Local-energy lower bounds in the M = 0⁺ sector of charges −2, −1, +5 with masses 3, 1, 2 in a plane

Particles 1, 2 and 3 have charges −2, −1, +5 and masses 3, 1, 2, and move in a continuous plane, with 1/r potentials. With ħ = 1,
H = p₁²/6 + p₂²/2 + p₃²/4 − 10/r₁ − 5/r₂ + 2/r₁₂,
where r₁ and r₂ are measured from particle 3 and p₃ = −p₁ − p₂.
The M = 0⁺ sector has angular momentum 0 and even parity under reflection. Its continuum starts at E∞ = −240, the 1s energy of the pair (1, 3), whose reduced mass is 1.2. Bound the bottom E₁ of its spectrum from below without knowing any higher level, with gaps relative to the binding energy B = E∞ − E₁.

Bounds and the final range are rounded outwards (lower ends down, upper ends up). Gaps come from the printed numbers.

Barta's inequality. Take φ = exp(−S), which needn't be normalizable. Writing ψ = φf gives ⟨H⟩ = ∫ |φ|² Σᵢ|∇ᵢf|²/(2mᵢ) + ⟨Hφ/φ⟩, so E₁ is at least the infimum of the local energy Hφ/φ = V + Σᵢ(ΔᵢS − |∇ᵢS|²)/(2mᵢ). The poles of the potential V cancel if S's slope in each distance is exactly that pair's reduced mass times its attraction, divided by ½ (in a plane), here 1.2 × 10/0.5, (2/3) × 5/0.5 and −0.75 × 2/0.5. That gives S₀ = 24r₁ + (20/3)r₂ − 3r₁₂ and, with θᵢ the angle at particle i,
Hφ/φ = −838/3 + 24 cos θ₁ + 20 cos θ₂ − 80 cos θ₃.
This is least on a straight line, since a stationary triangle would need all three cosines' coefficients to share a strict sign. With particle 1, 2 or 3 in the middle it is −1090/3, −1066/3 or −466/3, so E₁ ≥ −1090/3. Dropping the repulsion and p₃² gives −650, which is worse. From above, 140 Hylleraas terms give E₁ ≤ −255.38, which sets the scale B ≈ 15.38.

Cubic corrections. Take S = S₀ + P/(ℓ² + r₁² + r₂²) with ℓ = 0.1, where the cubic P leaves those slopes unchanged wherever two particles meet. Hφ/φ is concave in P, so the best P solves a convex problem. Its terms were dropped one at a time, always the one least missed on a sample of triangles. The table admits them in the reverse order, and gives the best bound so far:
term added | E₁ ≥ | gap/B
r₁₂² | −1090/3 | 7.0
r₂(r₁² − r₁₂²) | −355.6 | 6.5
r₁³ | −312.3 | 3.7
r₂³ | −306.7 | 3.3
[r₁r₂(r₁ + r₂ − r₁₂) + r₁₂(r₁² + r₂²)/2] | −299.2 | 2.8
r₁(r₂² − r₁₂²) | −298.7 | 2.8
r₁₂³ | −289.5 | 2.2
r₁² | −288.1 | 2.1
r₂² | −286.8 | 2.0
r₁₂(r₁² − r₂²) | −286.2 | 2.0
With all the terms, ℓ = 0.03 gives −303.8, ℓ = 0.06 gives −291.8 and ℓ = 0.3 gives −299.2.

Certificates. Clearing denominators turns Hφ/φ − E into a polynomial of degree 11, and its Bernstein coefficients are checked to be nonnegative on boxes of size and shape that cover all triangles, however large. With P's coefficients rounded, which can cost a little,
P = 0.46r₁₂² − 2.7r₁³ − 1.9r₂(r₁² − r₁₂²) proves E₁ ≥ −312.5;
P = 0.42r₁₂² − 2.4r₁³ − 1.1r₂³ − 1.3r₂(r₁² − r₁₂²) proves E₁ ≥ −307.1;
P = 0.17r₁² + 0.049r₂² + 0.32r₁₂² − 6.6r₁³ − 2.9r₂³ − 1.5r₁₂³ − 2.3r₁(r₂² − r₁₂²) − 3.4r₂(r₁² − r₁₂²) + 4[r₁r₂(r₁ + r₂ − r₁₂) + r₁₂(r₁² + r₂²)/2] proves E₁ ≥ −288.2. On a few triangles, the local energy of S₀ compares as follows with that for the last P, whose three parts use the unrounded slopes:
r₁, r₂, r₁₂ | Hφ/φ for S₀ | S's three slopes | V | terms linear in S | quadratic term | Hφ/φ
0.03, 0.06, 0.03 | −363 | 23.9, 5.67, −0.701 | −350 | 395 | −331 | −286
0.03, 0.06, 0.06 | −276 | 23.6, 5.76, 0.914 | −383.33 | 391.59 | −281.92 | −273.66
0.03, 0.06, 0.09 | −155 | 23.6, 5.95, 1.97 | −394.4 | 376.8 | −217.5 | −235.1
0.03, 0.15, 0.12 | −363 | 24.0, 3.21, 2.38 | −350 | 362 | −279 | −267
0.06, 0.03, 0.03 | −355 | 21.2, 6.91, −0.838 | −267 | 311 | −297 | −253
0.12, 0.15, 0.03 | −363 | 21.2, 5.90, −1.63 | −50 | 74 | −280 | −256
0.15, 0.06, 0.12 | −315 | 16.9, 7.83, 1.43 | −133 | 161 | −213 | −185
0.18, 0.24, 0.3 | −249 | 19.1, 4.78, 2.32 | −70 | 40 | −191 | −221

What holds the cubic bound down at ℓ = 0.1. The dual optimum (uncertified) is a distribution over the triangles where Hφ/φ is least. Each row merges nearby triangles and shows the heaviest:
weight | r₁, r₂, r₁₂
41% | 0.047, 0.106, 0.135
20% | infinitely large, as 1.00 : 0.74 : 0.26 (flat)
19% | 0.0065, 0.0827, 0.0762 (flat)
9% | 0.0333, 0.0333, ≈ 0 (flat)
8% | 0.0440, ≈ 0, 0.0440 (flat)
3% | infinitely large, as ≈ 0 : 1.00 : 1.00 (flat)
< 1% | all others

Higher degrees. Take S = S₀ + P/(ℓ² + r₁² + r₂²)ⁿ, with P of degree 2n + 1 and ℓ from a coarse scan:
n | coefficients | ℓ | E₁ ≥ | gap/B | seconds
1 | 10 | 0.1 | −286.2 | 2.0 | 0.9
2 | 40 | 0.06 | −259.79 | 0.29 | 6
3 | 98 | 0.04 | −256.43 | 0.068 | 40
So −256.43 ≤ E₁ ≤ −255.38. The binding energy lies between 15.38 and 16.43.